Raising a 2-RDM bound without knowing the answer: 6 electrons in 9 orbitals of the triplet C=C[C]S

The triplet C₃H₄S (SMILES C=C[C]S, with its heavy atoms numbered from the left). Bond lengths in Å: C1–C2 1.37. We keep 6 electrons in 9 localized ROHF/6-31G* orbitals of the triplet, and freeze the other 32. Filled in the mean field: 1 = σ(C1–C2), 2 = p(S). Half filled: 3 = sp(C3), 4 = p(C1) − p(C3). Empty: 5 = σ*(C1–C2), 6 = outer π(C3–S), 7 = outer sp(C3), 8 = outer π′(C3–S), 9 = outer sd(S). Outer orbitals lie beyond the valence shells.

H = Σ h_pq E_pq + ½ Σ (pq|rs)(E_pq E_rs − δ_qr E_ps), where E_pq = a_p†a_q + b_p†b_q, and a and b annihilate up and down electrons. Our bounds are for this finite model, defined by these rounded integrals, with h_pq = h_qp, (pq|rs) = (qp|rs) = (rs|pq) and all others zero. Repulsion integrals under 15 were replaced by their mean field. All energies are in millihartree.
h11 = −2513, h22 = −1712, h33 = −1896, h44 = −1817, h55 = −1272, h66 = −949, h77 = −1005, h88 = −933, h99 = −899, h12 = −9, h13 = 19, h14 = 1, h15 = 63, h17 = 20, h19 = −17, h23 = −87, h24 = 115, h26 = −11, h27 = −8, h28 = 163, h34 = −25, h35 = 36, h36 = 29, h37 = 148, h38 = −2, h39 = 5, h45 = −1, h46 = −152, h47 = 30, h49 = 2, h56 = −7, h57 = −30, h58 = 6, h59 = −31, h67 = −19, h68 = −11, h69 = 36, h78 = 17, h79 = −62, h89 = −2
(11|11) = 752, (11|22) = 162, (11|33) = 267, (11|44) = 321, (11|55) = 676, (11|66) = 249, (11|77) = 239, (11|88) = 169, (11|99) = 161, (22|22) = 445, (22|33) = 285, (22|44) = 259, (22|55) = 164, (22|66) = 295, (22|77) = 271, (22|88) = 366, (22|99) = 442, (33|33) = 561, (33|44) = 401, (33|55) = 267, (33|66) = 429, (33|77) = 467, (33|88) = 275, (33|99) = 279, (44|44) = 397, (44|55) = 320, (44|66) = 378, (44|77) = 357, (44|88) = 248, (44|99) = 254, (55|55) = 663, (55|66) = 249, (55|77) = 238, (55|88) = 170, (55|99) = 163, (66|66) = 414, (66|77) = 379, (66|88) = 279, (66|99) = 289, (77|77) = 438, (77|88) = 260, (77|99) = 269, (88|88) = 332, (88|99) = 363, (99|99) = 461
(15|15) = 145, (23|23) = 15, (24|24) = 24, (26|26) = 18, (28|28) = 60, (29|29) = 81, (34|34) = 27, (36|36) = 30, (37|37) = 87, (46|46) = 63, (47|47) = 17, (67|67) = 25, (68|68) = 21, (89|89) = 18
(11|13) = −37, (11|17) = −20, (11|19) = 17, (11|23) = 17, (11|24) = −33, (11|35) = −18, (11|37) = −21, (11|46) = 33, (11|68) = 24, (22|15) = −16, (22|23) = −21, (22|24) = 36, (22|28) = −82, (22|37) = −16, (22|68) = −34, (22|69) = −19, (22|78) = −15, (33|13) = 18, (33|15) = −30, (33|23) = 47, (33|24) = −41, (33|28) = −45, (33|35) = 25, (33|36) = −46, (33|37) = −119, (33|46) = 101, (33|47) = −31, (33|68) = 28, (33|78) = 25, (44|23) = 28, (44|24) = −42, (44|28) = −37, (44|36) = −31, (44|37) = −79, (44|46) = 81, (44|47) = −26, (44|68) = 25, (55|13) = −30, (55|17) = −18, (55|23) = 17, (55|24) = −33, (55|35) = −19, (55|37) = −24, (55|46) = 35, (55|68) = 24, (66|15) = −27, (66|23) = 29, (66|24) = −34, (66|28) = −43, (66|34) = −18, (66|35) = 15, (66|36) = −41, (66|37) = −85, (66|46) = 82, (66|47) = −21, (66|68) = 26, (77|15) = −22, (77|23) = 32, (77|24) = −30, (77|28) = −38, (77|35) = 19, (77|36) = −25, (77|37) = −86, (77|46) = 78, (77|47) = −30, (77|68) = 21, (77|78) = 20, (88|15) = −16, (88|24) = 18, (88|28) = −65, (88|37) = −18, (88|68) = −25, (99|15) = −16, (99|23) = −23, (99|24) = 39, (99|28) = −82, (99|68) = −34, (99|69) = −21, (99|78) = −16
(23|24) = −15, (23|37) = −16, (23|46) = 17, (24|37) = 18, (24|46) = −21, (24|68) = −15, (29|49) = 16, (34|36) = 15, (34|67) = −19, (36|37) = 25, (36|46) = −25, (37|46) = −54, (37|47) = 22, (46|47) = −17

We want a good lower bound on the energy E of the lowest triplet, and will compare with a trial state only at the end. The variational 2-RDM (two-electron reduced density matrix) lower bound, or bootstrap, is a semidefinite program. Its unknowns are the one- and two-body moments (expectation values), and it minimizes ⟨H⟩ under conditions that the true state meets. The moments that it finds, the minimizer, need not be those of any state. They can be taken real, and averaged over spin rotations. For an open shell, averaging over rotations makes the program smaller but the bound weaker. We start with the sum rules ⟨N⟩ = 6, ⟨E_pq N⟩ = 6⟨E_pq⟩ and ⟨S²⟩ = 2, and with ⟨O†O⟩ ≥ 0 for every O that removes two electrons (the P condition), adds two (Q) or moves one (G). At each step we try further conditions, going on to larger ones, up to a limit, if none gains much. We shortlist them by their results, and from that list keep the cheapest that gains at least nine tenths as much as the best.

For orbital 1, say, n1 = E11, m1 = 2 − n1, q1 = n1 − 1, S1 is its spin, and z1, s1 and d1 project on zero, single and double occupation. Numbers are computed in floating point unless they are called proved. Proved bounds are rounded outwards. Unproved energies and gains can be off by 1 in their last digit, as we round them so that they add up. Working uses the printed numbers, an expectation value given without working uses the unrounded moments, and a 0 may be a small number rounded.

Step 1. P, Q and G give −7739.734. We show a few of the moments, rounded, in units of 10⁻⁴.
moment | meaning | minimizer
m2 | holes in p(S) | 122
m1 | holes in σ(C1–C2) | 76
n5 | electrons in σ*(C1–C2) | 75
m1n5 | holes in σ(C1–C2) times electrons in σ*(C1–C2) | 150
m2n9 | holes in p(S) times electrons in outer sd(S) | 107
m1m2 | holes in σ(C1–C2) times holes in p(S) | 74
S3·S4 | spin correlation of sp(C3) and orbital 4 | 2479
S1·S4 | spin correlation of σ(C1–C2) and orbital 4 | 18
S4·S5 | spin correlation of orbital 4 and σ*(C1–C2) | 13
E51² | a pair from σ(C1–C2) to σ*(C1–C2) | −1222
E92² | a pair from p(S) to outer sd(S) | −1013
E82² | a pair from p(S) to outer π′(C3–S) | −851

Erdahl's T1 condition is ⟨O†O + OO†⟩ ≥ 0 for any sum O of products of three annihilators. The three-body terms cancel. T2 is like T1, but for products of a creator followed by two annihilators. The negative eigenvalues of the whole T1 matrix, over spin orbitals, add up to −327 in those units, with most weight on products of the orbitals 145 (15%), 135 (10%), 334 (5%) and 336 (4%). Those of T2 add up to −1988, led by 2†24 (3%), 2†23 (3%), 1†14 (3%) and 4†15 (2%).

To find the numbered tests, we scan thousands of simple inequalities at the minimizer, and pick a few that it breaks, favouring short ones with a large estimated gain.

(1) The spin of orbital 4 can couple to σ(C1–C2) only while that holds one electron, and S1·S4 is −¾ in a singlet and ¼ in a triplet. So S1·S4 ≤ ¼ s1.
⟨¼ s1 − S1·S4⟩ = ¼(0) − 18 = −18, which is impossible.

(2) An odd number of electrons in σ(C1–C2), orbital 4 and σ*(C1–C2) leaves a net spin. With Y = m1 − q4 − n5 and T = S1 − S4 + S5 − 2 S6, Y + 2Tz is odd, so its square is at least 1, and averaging over rotations gives 3Y² + 4T² ≥ 3.
⟨Y²⟩ = ⟨1 + m1 + n5 + 2 z1 − s4 + 2 d5 − 2 m1q4 − 2 m1n5 + 2 q4n5⟩ = 10000 + 76 + 75 + 2(38) − 9949 + 2(37) − 2(−2) − 2(150) + 2(−5) = 46
⟨T²⟩ = ⟨¾ s1 + ¾ s4 + ¾ s5 + 3 s6 − 2 S1·S4 + 2 S1·S5 − 4 S1·S6 − 2 S4·S5 + 4 S4·S6 − 4 S5·S6⟩ = ¾(0) + ¾(9949) + ¾(0) + 3(9) − 2(18) + 2(0) − 4(1) − 2(13) + 4(−12) − 4(0) ≈ 7375
⟨3Y² + 4T² − 3⟩ = 3(46) + 4(7375) − 30000 = −362, which is impossible.

Braces limit O to some orbitals. Three sets in braces give the orbitals for each of O's three factors. Doublet or quartet limits O to that spin. We can ask that a few orbitals have a positive reduced density matrix, with only the electron numbers and spins that the other orbitals can complete. Its higher moments are new unknowns, shared with any other condition on those orbitals. Three-positivity is ⟨O†O⟩ ≥ 0 for every O with terms of degree one and three, with the three-body moments as new unknowns.
A condition's cost is its number of Lagrange multipliers: one for an equation or inequality, and r(r + 1)/2 for each spin block with r rows, which makes 10044 for P, Q and G. Its least eigenvalue is that of its matrix at the current minimizer, in the moments' units, with a row for each distinct product of operators. Its gain is the rise in the bound when we add it and solve again. A density matrix has a row for each allowed state. Higher moments are chosen to make the least eigenvalue as large as possible, even where kept conditions share them.
To search for good orbitals for a type of condition, we estimate the gains of many choices, solve with up to three of the most promising, and list the best. Other candidates may just take the orbitals of a numbered test. In all we solve with 17 conditions, and list 10.
condition | cost | least eigenvalue | gain
(2) alone | 1 | – | 0.080
(1) alone | 1 | – | 0.027
density matrix of {1,4,6} | 104 | −2.2 | 0.078
quartet T1 on {1,3,4,5,6,9} | 210 | −0.96 | 0.009
T1 on {1,3,4,5,7} | 875 | −22 | 0.167
density matrix of {3,4,6,7} | 879 | −0.39 | 0.836
three-positivity on {1,4,6} | 1094 | −13 | 0.077
doublet T1 on {3,4}{1,2,3,7}{3,4,5,6,7} | 1485 | −23 | 0.264
quartet T2 on {4,6,7}†{1,3,4,5,6,7}{2,3,4,5,6,7} | 2016 | −5.5 | 0.151
T1 on {1,2,3,4,5,7} | 2695 | −23 | 0.192
We keep the density matrix of {3,4,6,7}, and the bound rises to −7738.898.

Step 2. From here on we mostly pick moments that have changed a lot, or that a test below depends on.
moment | meaning | last minimizer | minimizer
S1·S3 | spin correlation of σ(C1–C2) and sp(C3) | 8 | −7
S3·S5 | spin correlation of sp(C3) and σ*(C1–C2) | −5 | −17
S4·S5 | spin correlation of orbital 4 and σ*(C1–C2) | 13 | 15
S4·S6 | spin correlation of orbital 4 and outer π(C3–S) | −12 | −4
E31 | an electron from σ(C1–C2) to sp(C3) | −1 | 1

The negative eigenvalues of T1 add up to −350, led by 135 (18%), 145 (14%), 239 (5%) and 146 (3%). Those of T2 add up to −1786, led by 5†35 (4%), 2†23 (3%), 3†15 (3%) and 2†24 (3%).

(3) An odd number of electrons in orbital 4 leaves a net spin. With Y = q4 and T = 2 S1 − S4 + 2 S5, Y + 2Tz is odd, so 3Y² + 4T² ≥ 3.
⟨Y²⟩ = ⟨1 − s4⟩ = 10000 − 9953 = 47
⟨T²⟩ = ⟨3 s1 + ¾ s4 + 3 s5 − 4 S1·S4 + 8 S1·S5 − 4 S4·S5⟩ = 3(1) + ¾(9953) + 3(0) − 4(18) + 8(0) − 4(15) ≈ 7336
⟨3Y² + 4T² − 3⟩ = 3(47) + 4(7336) − 30000 = −515, which is impossible.

(4) The spin of σ*(C1–C2) can't pair fully with sp(C3) and outer π(C3–S) at once. They have spin j ≤ 1, and its product with a spin ½ is at least −(j + 1)/2. So S5·(S3 + S6) ≥ −s5.
⟨s5 + S3·S5 + S5·S6⟩ = 0 + (−17) + 0 = −17, which is impossible.

(5) While orbital 4 holds one electron, the other orbitals have spin ½ or 3/2, to make 1 in all. Then S4·S = ½(S² + S4² − (S − S4)²) is 1 or −½. So S4·S ≤ s4.
⟨S4·S⟩ = ⟨¾ s4 + S1·S4 + S2·S4 + S3·S4 + S4·S5 + S4·S6 + S4·S7 + S4·S8 + S4·S9⟩ = ¾(9953) + 18 + 0 + 2483 + 15 + (−4) + 0 + 5 + 6 ≈ 9988
⟨s4 − S4·S⟩ = 9953 − 9988 = −35, which is impossible.

We solve with 16 conditions, and list 11.
condition | cost | least eigenvalue | gain
(3) alone | 1 | – | 0.049
(5) alone | 1 | – | 0.041
(4) alone | 1 | – | 0.009
(3) for every choice of orbitals | 252 | – | 0.090
density matrix of {2,3,4,6} | 879 | −0.65 | 0.492
doublet T1 on {3,4}{1,2,3,7}{3,4,5,6,7} | 1485 | −23 | 0.170
T2 on {1,2,4}†{1,3,4}{2,3,5} | 1626 | −25 | 0.179
quartet T2 on {1,2,3,4,5,9} | 4095 | −13 | 0.089
three-positivity on {2,3,4,6} | 5732 | −16 | 0.440
T1 on {1,2,3,4,5,6,8} | 6958 | −23 | 0.232
quartet T2 on {1,2,3,4,5}†{1,3,4,5,6,7,9}{2,3,4,5,6,7,9} | 9870 | −13 | 0.109
We keep the density matrix of {2,3,4,6}, and the bound rises to −7738.406.

Step 3.
moment | meaning | last minimizer | minimizer
m1q4 | holes in σ(C1–C2) times excess electrons in orbital 4 | −2 | −3
S2·S3 | spin correlation of p(S) and sp(C3) | 6 | 0
S2·S4 | spin correlation of p(S) and orbital 4 | 0 | −4
E72 | an electron from p(S) to outer sp(C3) | −18 | −28
E42E73 | electrons from p(S) to orbital 4 and from sp(C3) to outer sp(C3) | −185 | −221

The negative eigenvalues of T1 add up to −275, led by 135 (22%), 145 (17%), 125 (5%) and 148 (5%). Those of T2 add up to −1662, led by 5†35 (4%), 3†15 (3%), 5†18 (3%) and 1†14 (3%).

(6) The spin of orbital 4 can couple to σ*(C1–C2) only while that holds one electron. So S4·S5 ≤ ¼ s5.
⟨¼ s5 − S4·S5⟩ = ¼(0) − 14 = −14, which is impossible.

(7) This tests the spins and occupations of σ(C1–C2), orbital 4 and σ*(C1–C2) with the T2 operators u = E41a5 and v = E45a1, writing (u,v) for ⟨u†v + vu†⟩.
(u,u) = ⟨½ m1 + ½ n5 + ½ m1q4 − ½ m1n5 − ½ q4n5 − 2 S1·S4⟩ = ½(76) + ½(75) + ½(−3) − ½(149) − ½(−6) − 2(17) = −31.5, which is already impossible
(v,v) = ⟨½ m1 + ½ n5 + ½ m1q4 − ½ m1n5 − ½ q4n5 − 2 S4·S5⟩ = ½(76) + ½(75) + ½(−3) − ½(149) − ½(−6) − 2(14) = −25.5, which is already impossible
(u,v) = ⟨−¼ m1 − ¼ n5 − ¼ m1q4 + ¼ m1n5 + ¼ q4n5 + S1·S4 − S1·S5 + S4·S5⟩ = −¼(76) − ¼(75) − ¼(−3) + ¼(149) + ¼(−6) + 17 − 0 + 14 = 29.75
For O = 2u − v, (O,O) = 4(−31.5) + (−25.5) − 4(29.75) = −270.5, which is impossible.

We solve with 15 conditions, and list 12.
condition | cost | least eigenvalue | gain
(6) alone | 1 | – | 0.016
T2 on {4}†{1}{5} | 4 | −20 | 0.043
density matrix of {4,5} | 15 | −6.8 | 0.016
density matrix of {1,4,5} | 104 | −2.2 | 0.052
density matrix of {1,3,4,5} | 879 | −0.68 | 0.189
quartet T1 | 3570 | −9.2 | 0.032
quartet T2 on {1,3,5,7,8,9} | 4095 | −14 | 0.065
three-positivity on {2,3,4,6} | 5732 | 0 | 0.000
three-positivity on {1,3,4,5} | 5732 | −19 | 0.185
quartet T2 on {1,3,4,5,6,7,8,9} | 25200 | −14 | 0.099
quartet T2 on {3,4,5,6,7,8,9}†{2,3,5,6,8,9}{1,3,4,5,6,7,8,9} | 26796 | −14 | 0.097
all of T1 | 32490 | −23 | 0.245
The last addition has cut the gain of three-positivity on {2,3,4,6} from 0.440 to 0.000. We keep all of T1, and the bound rises to −7738.161.

Step 4. The unit is now 10⁻⁵.
moment | meaning | last minimizer | minimizer
n5 | electrons in σ*(C1–C2) | 749 | 730
n9 | electrons in outer sd(S) | 531 | 526
S1·S4 | spin correlation of σ(C1–C2) and orbital 4 | 175 | 0
S3·S5 | spin correlation of sp(C3) and σ*(C1–C2) | −203 | −9
E73E46 | electrons from sp(C3) to outer sp(C3) and from outer π(C3–S) to orbital 4 | −89 | −84

(8) The spin of σ*(C1–C2) can't pair fully with sp(C3) and outer sd(S) at once. They have spin j ≤ 1. So S5·(S3 + S9) ≥ −s5.
⟨s5 + S3·S5 + S5·S9⟩ = 2 + (−9) + 0 = −7, which is impossible.

(9) W = S5·S9 − 2 S3·S9 vanishes unless outer sd(S) has an unpaired electron. If only orbital 5 has one too, W ≥ −¾, and if only 3 has, W ≥ −½. If both have, W is −¼ in the quartet and ¼ ± ½√7 in the doublets. So, rounding down, W ≥ −(9/8) s9.
⟨(9/8) s9 + S5·S9 − 2 S3·S9⟩ = (9/8)(6) + 0 − 2(45) ≈ −83, which is impossible.

We solve with 8 conditions, and list 6.
condition | cost | least eigenvalue | gain
density matrix of {3,5,9} | 104 | −5.6 | 0.007
(8) for every choice of orbitals | 252 | – | 0.003
(9) for every choice of orbitals | 504 | – | 0.021
density matrix of {2,6,8,9} | 879 | −0.62 | 0.051
density matrix of {1,3,4,5} | 879 | −0.51 | 0.018
three-positivity on {2,6,8,9} | 5732 | −15 | 0.048
We keep the density matrix of {2,6,8,9}, and the bound rises to −7738.110.

We stop here, as the conditions' gains have become small next to their total so far.

How much is still missing? The bound has risen by 1.624, while the sum of T2's negative eigenvalues, in units of 10⁻⁴, has gone from −1988 to −477. But that sum can't see what T2 itself misses, so a small one doesn't mean a small gap. To know, we need an upper bound.
A configuration lists the number of electrons in each orbital. The upper bound comes from a trial state, here the lowest triplet eigenvector, at −7737.838. Its main configurations, with their weights rounded down, are 221100000 98.9%, 021120000 0.35%, 201100002 0.23%, 201100020 0.16%, 220001100 0.10%, 211101000 0.05%. So the gap was 1.896 and is now 0.272, with 86% of it closed.

T2′ extends T2 by letting each of its two squares add its own single annihilators, on any of the same orbitals, to O.
These four additions cost 35127. Leaving out each addition in turn would lose 0.492, 0.380, 0.232 and 0.051. For comparison, P, Q and G would leave 1.422 with all of T1 at a cost of 32490, or 0.033 with all of T2′ at a cost of 332028.

For the member of the multiplet with Sz = S, which S₊ annihilates, instead of the average over rotations, P, Q and G alone would cost 29151 and leave an energy gap of 0.141.

For the conditions that we kept, the Lagrange multipliers write H as a constant plus terms with nonnegative expectation values (a sum-of-squares certificate, too long to print). Rounding them and the trial state, checking in exact arithmetic and rounding the result outwards proves −7738.111 ≤ E ≤ −7737.837.
Evaluating the certificate in the trial state shows where the remaining gap is, rounded so as to add up: 0.043 in P, 0.001 in Q, 0.115 in G, 0.008 in the density matrix of {3,4,6,7}, 0.049 in the density matrix of {2,3,4,6}, 0.043 in all of T1 and 0.013 in the density matrix of {2,6,8,9}.